Temple's bound with a proved gap for an 11-site piece of the triangular lattice in the Hubbard model

The sites, with one orbital each, lie on a triangular grid:

   1
 2   3   4
   5       6   7
     8   9  10  11

The 16 nearest-neighbour bonds are 1–2–3–4, 6–7, 8–9–10–11, 1–3, 2–5, 3–5, 4–6, 5–8, 6–9, 6–10, 7–10 and 7–11. The Hamiltonian is H = −t Σ hᵢⱼ + U Σ nᵢ↑nᵢ↓, where hᵢⱼ = Σσ (c†ᵢσ cⱼσ + h.c.) hops along a bond. Here t = 1 and U = 1.5, so energies are in units of t.

With seven electrons and total spin 1/2, this finite lattice model has 29,040 multiplets, with energies E₀ ≤ E₁ ≤ …. We bound E₀ from both sides, using only products of the Hamiltonian with vectors.

Bounds are rounded outwards: lower ones (including Temple's ρ) down, and upper ones (the mean energies) up. Differences and percentages come from the printed numbers.

Temple's inequality says that a state with mean energy m and variance σ² gives E₀ ≥ m − σ²/(ρ − m), provided that m < ρ ≤ E₁. It follows from ⟨(H − E₀)(H − ρ)⟩ ≥ 0. A Ritz value for E₁ is an upper bound, so it can't serve as ρ. But the repulsion is positive, so no level Eⱼ falls as U grows, and at U = 0 all are known. The one-electron levels are −3.1197, −2.6963, −1.2056, −0.8707, −0.1527, 0.5085, 0.7779, 1.2541, 1.5620, 1.7320 and 2.2105. Listing their occupations from the lowest up, the free doublets begin:

level | occupations | energy
E₀ | 2221 | −14.9139
E₁ | 2212 | −14.5790
E₂ | 22201 | −14.1959
E₃–E₄ | 22111 | −13.8610
E₅ | 222001 | −13.5347
E₆ | 22021 | −13.5261
E₇ | 2220001 | −13.2653
E₈–E₉ | 221101 | −13.1998

The free E₁ gives ρ = −14.580, but at U = 1.5 the best trial state has m = −13.511337, which is above it. So start from E₈ ≥ −13.200 and raise U in steps, with the start and the steps planned from the numerical low spectrum up to the final U. Eⱼ ≥ x means that at most j levels lie below x, so finding i of them in a window under x leaves at most j − i below the window, there and at all larger U. Residuals verify each value to 10⁻⁴ (1.6 s in all, without the planning).

U | known | eigenvalues found below that | conclusion
0.05 | E₈ ≥ −13.200 | −13.2050 | E₇ ≥ −13.206
0.25 | E₇ ≥ −13.206 | −13.2365, −13.2535 | E₅ ≥ −13.254
0.55 | E₅ ≥ −13.254 | −13.2894, −13.3316 | E₃ ≥ −13.332
0.8 | E₃ ≥ −13.332 | −13.3412 | E₂ ≥ −13.342
1.25 | E₂ ≥ −13.342 | −13.3657 | E₁ ≥ −13.366

So ρ = −13.366 is valid at U = 1.5, whereas such a chain from E₅ or E₇ is estimated to end near −13.63 or −13.41. The trial states are Lanczos vectors grown from the free ground doublet, which has Σ⟨nᵢ↑nᵢ↓⟩ = 0.045 + 0.084 + 0.126 + 0.042 + 0.096 + 0.098 + 0.089 + 0.211 + 0.142 + 0.092 + 0.069 = 1.094, and so m ≈ −14.9139 + 1.5×1.094. The tridiagonal matrix begins with −13.27, −6.38, −5.04, −2.23, −2.15 on its diagonal and 1.18, 2.57, 4.69, 5.54 beside it. Lehmann's bound is Temple's for the vector of the same Krylov space that makes it highest. Widths are shares of the 0.239 that m gains in all.

Lanczos steps | m ≥ E₀ | σ² | ρ − m | Temple | width | Lehmann | width
0 | −13.272 | 1.40 | −0.094 | no bound | – | no bound | –
1 | −13.4697 | 0.179 | 0.1037 | −15.20 | 724% | −15.04 | 657%
2 | −13.493 | 0.0686 | 0.127 | −14.04 | 229% | −13.88 | 162%
3 | −13.5016 | 0.0299 | 0.1356 | −13.73 | 96% | −13.64 | 58%
4 | −13.505 | 0.0192 | 0.139 | −13.65 | 61% | −13.573 | 28%
6 | −13.508 | 0.00631 | 0.142 | −13.553 | 19% | −13.528 | 8.4%
8 | −13.5100 | 0.00326 | 0.1440 | −13.533 | 9.6% | −13.5171 | 3.0%
10 | −13.5107 | 0.00141 | 0.1447 | −13.5205 | 4.1% | −13.5138 | 1.3%
12 | −13.5110 | 0.000660 | 0.1450 | −13.5156 | 1.9% | −13.5124 | 0.59%
15 | −13.51124 | 0.000300 | 0.14524 | −13.5134 | 0.90% | −13.51172 | 0.20%
20 | −13.511337 | 0.000018 | 0.145337 | −13.51147 | 0.056% | −13.511392 | 0.023%

Taking E₀ ≈ −13.511337, after three steps the upper bound is off by 0.0097 and Temple's by 0.22. The inequality allows the admixed states to sit at ρ, 0.145 above E₀, while their typical excitation energy σ²/(m − E₀) is 0.0299/0.0097 ≈ 3.1. The numerical E₁ ≈ −13.163 in place of ρ would narrow Temple's last bracket by a factor of 2.40. Temple's last bound is −13.51147, and Lehmann's best gives −13.511392 ≤ E₀ ≤ −13.511337. This doublet is nondegenerate, with the next at least 0.145337 higher.